Is there a gap in a four-state chain with the moves 02 ↔ 11 and 03 ↔ 31?

Each site of an infinite chain has the states |0⟩, |1⟩, |2⟩, |3⟩, and H = Σhᵢ, where hᵢ acts on 2 consecutive sites as P₁ + P₂ + P₃, with orthogonal projectors on
P₁: |02⟩ − 2|11⟩
P₂: |03⟩ + 2|31⟩
P₃: the span of |22⟩, |32⟩
Bound Δ, the infimum of the positive spectrum over all finite defects and domain walls between zero-energy states.

All bounds are rounded outwards (lower ones down, upper ones up). The percentage width comes from the printed bounds, as does the factor after “at least”, which is rounded down.

The moves conserve the count N(3). Up to period 3, the repeating patterns on which no term acts are 0, 3, 01, 12, 001, 012 and 013.

Upper bounds. H maps a finite defect in such patterns only to other shapes and positions of it, and any positive level among these is at least Δ. A search of thousands of defects for low levels gave these examples:
- …000 21 000…, …000 111 000… and …000 102 000… form a closed class, which stays in place. On it 5H = [[1,−2,0], [−2,8,−2], [0,−2,1]]. Here there is 1 zero mode, and the next level is 1/5.
- …000 2121…, …000 11 1212… and …000 102 2121… form a closed class, which stays in place. On it 5H = [[1,−2,0], [−2,8,−2], [0,−2,6]]. Here the lowest level is (5 − √21)/5 ≤ 0.08349.
- …333 02021 000… belongs to a closed class of 20 shapes, which stays in place. Here there is 1 zero mode, and the next level is at most 0.04139.
- …000 333… reaches more than 1000 shapes. Keeping 3, 10, 40, 200, 1000 of them, always adding the narrowest neighbour (widths up to 3, 5, 8, 11, 15), and minimizing ⟨H²⟩/⟨H⟩, which ignores zero modes, gives Δ ≤ 0.138, 0.0574, 0.0309, 0.0187, 0.0144.

On 3 sites, h₁+h₂ splits the strings on which it acts into connected classes:
002 011 (and 8 more with this spectrum): [[1,−2], [−2,4]]/5, eigenvalues 0, 1
003 031 302 311: [[1,2,0,0], [2,5,0,2], [0,0,1,−2], [0,2,−2,8]]/5, characteristic polynomial x(x − 1)(5x² − 10x + 1), eigenvalues 0, (5 − 2√5)/5, 1, (5 + 2√5)/5
021 102 111: [[1,0,−2], [0,1,−2], [−2,−2,8]]/5, eigenvalues 0, 1/5, 9/5
022 112 (and 1 more with this spectrum): [[6,−2], [−2,4]]/5, characteristic polynomial 5x² − 10x + 4, eigenvalues (5 − √5)/5, (5 + √5)/5
122 (and 9 more with this spectrum): 1
222 (and 1 more with this spectrum): 2

Lower bounds. Let εₘ be the least nonzero level of m consecutive terms with open ends. Terms more than 1 apart commute, so their products are ≥ 0, and ‖h‖ ≤ 1. Squaring the block and adding its translates, as Knabe did, then gives Δ ≥ (mεₘ − 1)/(m − 1), which no length below makes positive. More flexibly, a semidefinite program makes Σᵢⱼhᵢhⱼ/(m − |i − j|) − γΣhᵢ/m + Y⊗1 − 1⊗Y ≥ 0 on the block, where Y acts on the excited states of m − 1 terms, within each class of strings that they connect. Over all translates Y cancels and only distant products are missing, so H² ≥ γH and Δ ≥ γ.
m | largest matrix | εₘ ≥ | in the class of | unknowns in Y | γ | seconds
2 | 4 | 0.1055 | 003 | 4 | fails (≈ −0.60) | 0.04
3 | 7 | 0.0757 | 0003 | 36 | fails (≈ −0.047) | 0.08
4 | 12 | 0.0532 | 00003 | 235 | 0.00734 | 2
5 | 20 | 0.0413 | 000003 | 1361 | 0.00734 | 8

What mattered at m = 5. Each version of that inequality is limited by a worst block state (uncertified), whose products at distance 0, 1, … add up to about the best γ, in units of its energy. With Y = 0 it has 4, 19, 22, 33, 22% of its energy on successive terms, whereas Y forces equal shares.
version | % of its energy in the leading parts of h | products by distance | γ
Y = 0 | P₂: 71, P₁: 29 | 1.000, −1.278, 0.118, 0.0002, 0.0001 | none
no products beyond distance 1 | P₁: 52, P₂: 48, the rest: <1 | 1.000, −1.235 | none
full | P₂: 73, P₁: 27 | 1.0000, −1.1243, 0.1313, 0.0003, ≈0 | 0.00734

So 0.00734 ≤ Δ ≤ 0.0144, a width of 49% of the upper bound. The level ε₅ exceeds Δ by a factor of at least 2.8.